Free energy of the spin-½ Kitaev model on the star (3.12.12) lattice at T = 2

The infinite star (3.12.12) lattice has sites A to F in each cell (x,y). With a bare letter meaning cell 0, the bonds of type 1 are the translates of A–B, C–D and E–F; those of type 2 are the translates of A–C, B–E(−1,0) and D–F; those of type 3 are the translates of A–F(0,−1), B–C and D–E. Each site has Pauli matrices X, Y, Z, and H is the sum of XᵢXⱼ over bonds of type 1, YᵢYⱼ over bonds of type 2 and ZᵢZⱼ over bonds of type 3. Bound f = −T ln tr e^(−H/T) per site.

Bounds are rounded outwards (lower ones down, upper ones up). Gaps and their scale Δ come from the printed numbers, and Δ is rounded up.

Cover the lattice with copies of a tile of N sites. The product of their Gibbs states gives Nf ≤ −T ln tr e^(−H_tile/T) + ⟨cut bonds⟩ (Gibbs–Bogoliubov). For a lower bound, put bonds related by H's symmetries in one class, and divide each coupling in the tile by the share of its class that the tiles keep. H is then the mean of that tiling's symmetric images, and as f is concave in H, Nf is at least the scaled tile's free energy.

The tile 1 = A, 2 = B, 3 = C, 4 = D, 5 = E, 6 = F has these levels.
even number of ↓: −3.962 (×4), −3.340 (×4), −1 (×4), −0.378 (×4), 0.378 (×4), 1 (×4), 3.340 (×4), 3.962 (×4)
odd number of ↓: −3.962 (×4), −3.340 (×4), −1 (×4), −0.378 (×4), 0.378 (×4), 1 (×4), 3.340 (×4), 3.962 (×4)
With them unrounded, the trace is 8e^(1.98) + 8e^(1.67) + 8e^(1/2) + 8e^(0.19) + 8e^(−0.19) + … ≈ 137.45, and the cut bonds average zero, so f ≤ −1.6410. Scaling 3–4 by 3 makes the trace 8e^(2.762) + 8e^(2.10) + 8e^(3/2) + 8e^(0.84) + 8e^(−0.84) + … ≈ 253.17, so f ≥ −1.8447.

Now order the sites by y, then x, then letter. Give each a shield, a few earlier sites, and let h be its bonds to earlier sites. By strong subadditivity, f is at least the mean over sites of ⟨h⟩ − T[S(site and shield) − S(shield)]. Each term alone is at least −T ln λmax(R), where R is e^(−h/T) traced over the site.
A has the earlier neighbour F(0,−1), and R = 2.255. Its shield then grows by E(−1,0), F(1,−1), F(−1,0).
B has the earlier neighbours A, E(−1,0), and R = 2.521. Its shield then grows by F(1,−1), F(−1,0).
C has the earlier neighbours B, A, and R = 2.521. Its shield then grows by F(1,−1), F(−1,0).
D has the earlier neighbour C, and R = 2.255. Its shield then grows by F(1,−1), F(−1,0), F(2,−1).
E has the earlier neighbour D, and R = 2.255. Its shield then grows by F(1,−1), F(2,−1), F(−1,0).
F has the earlier neighbours E, D, and R = 2.521. Its shield then grows by F(−1,0), F(2,−1).
So −(1/3) ln(2.255 × 2.521 × 2.521 × 2.255 × 2.255 × 2.521) gives f ≥ −1.74. The Markov entropy decomposition instead minimizes that mean over density matrices that agree wherever their images under H's symmetries overlap, with shields grown to k sites. Its gap to the best tiling's f ≤ −1.6410 is given relative to Δ = 0.340, the most that the best lower bound lets f lie below −T ln 2.
k | unknown averages | f ≥ | gap/Δ | time
1 | 7 | −1.7279 | 26% | 0.2 s
2 | 14 | −1.7279 | 26% | 0.2 s
3 | 162 | −1.7279 | 26% | 0.4 s
4 | 588 | −1.7255 | 25% | 1 s

These are some uncertified averages in the density matrices that attain those bounds.
average | k = 1 | k = 2 | k = 4
⟨XX⟩ on A, B | −0.400 | −0.400 | −0.397
⟨XX⟩ on C, D | −0.453 | −0.453 | −0.443

For comparison, the high-temperature series −T ln 2 − (3/4)T⁻¹ + (5/8)T⁻³ is no bound. It is set beside the bounds on f here.
T | k = 3 ≥ | tiles ≤ | series
8 | −5.639 | −5.617 | −5.638
4 | −2.956 | −2.912 | −2.950
2 | −1.728 | −1.641 | −1.683
1 | −1.257 | −1.089 | −0.818
1/2 | −1.110 | −0.855 | 3.153